A particle in a polyiamond of 15 triangles

·· ·· ▼A ▲B ·· ··
·· ▼C ▲D ▼E ▲F ▼G
▼H ▲I ▼J ▲K ▼L ▲M
▲N ▼O ·· ·· ·· ··

These equilateral triangles of side 1 are joined along their common edges. Bound the lowest eigenvalue λ₁ of the continuum −∇² with hard walls. How fast do the bounds converge?

Bounds are rounded outwards (lower ones down, upper ones up), and the tabulated levels μ are rounded down. Gaps and errors come from the printed numbers.

The area is 15√3/4, so Faber–Krahn gives λ₁ ≥ 2.797. Along the three lattice directions, chord lengths ℓ are at most (4, 3, 3) in E; (4, 3, 2) in D, I and J; (3, 3, 2) in F and L. Each chord costs at least π²/ℓ², |∇ψ|² is 2/3 of the three squared derivatives' sum, and no triangle, listed or not, has a smaller Σ1/ℓ² than the first, so λ₁ ≥ (2π²/3)(1/16 + 1/9 + 1/9) ≥ 1.873.

Crouzeix–Raviart functions are linear on each triangle and match only at edge midpoints. Their lowest level μ obeys μu = 16u − 4s, where s sums u over the other edges of an edge's two triangles. By Collatz–Wielandt, the largest s/u for any positive u on the 15 inner edges bounds μ from below:

edge | u | s | s/u ≤
AB | 18 | 57 | 3.167
BE | 57 | 18 + 84 + 79 = 181 | 3.176
CD | 52 | 84 + 82 = 166 | 3.193
DE | 84 | 57 + 52 + 82 + 79 = 270 | 3.215
DJ | 82 | 52 + 84 + 65 + 62 = 263 | 3.208
EF | 79 | 57 + 84 + 46 + 67 = 254 | 3.216
FG | 46 | 79 + 67 = 146 | 3.174
FL | 67 | 79 + 46 + 52 + 38 = 215 | 3.209
HI | 31 | 65 + 34 = 99 | 3.194
IJ | 65 | 82 + 31 + 34 + 62 = 209 | 3.216
IO | 34 | 31 + 65 + 11 = 107 | 3.148
JK | 62 | 82 + 65 + 52 = 199 | 3.210
KL | 52 | 67 + 62 + 38 = 167 | 3.212
LM | 38 | 67 + 52 = 119 | 3.132
NO | 11 | 34 | 3.091

So μ ≥ 16 − 4×209/65 = 204/65, from IJ. Liu's bound 1/λ₁ ≤ 1/μ + (0.1893h)² allows for what such functions miss on triangles of side h. With h = 1 it gives λ₁ ≥ 2.821. From above, take a continuous piecewise linear ψ with these values on the lattice with h = 1/2, where dots lie on the wall:

         ·   ·   ·
           ·   2   ·
     ·   ·   ·   8   ·   ·   ·
       ·   7  15  15   7   ·
 ·   ·   ·  15  20  14   ·
   ·   2   8  13  13   6   ·
     ·   3   ·   ·   ·   ·   ·
   ·   1   ·
 ·   ·   ·

With Σψ² = 1889 and Σψψ′ = 4010 over neighbouring pairs, λ₁ ≤ 32(5667 − 4010)/(5667 + 4010) ≤ 5.480. On finer meshes, the same two methods give:

h | edges | μ | lower | upper | gap/upper | time
1/2 | 75 | 4.0718 | 3.928 | 5.468 | 28% | 10 ms
1/4 | 330 | 4.4059 | 4.3628 | 4.8805 | 11% | 20 ms
1/8 | 1380 | 4.5311 | 4.5196 | 4.7055 | 4.0% | 30 ms
1/16 | 5640 | 4.579144 | 4.57621 | 4.64622 | 1.5% | 0.2 s (also bounding λ₂ to λ₅)

Given λ₂ ≥ 9.51 from the last mesh, Lehmann–Goerisch with 2101 quartic functions narrows this to 4.61075 ≤ λ₁ ≤ 4.61104.

Against λ₁ ≈ 4.61090, halving h divides the lower bound's error by 2.75, 2.72 and 2.63 in turn, and the upper bound's by 3.18, 2.85 and 2.68. The widest corners are 300°, where ψ grows as r^(3/5), so the factor should tend to 2^(6/5) = 2.30 rather than 4.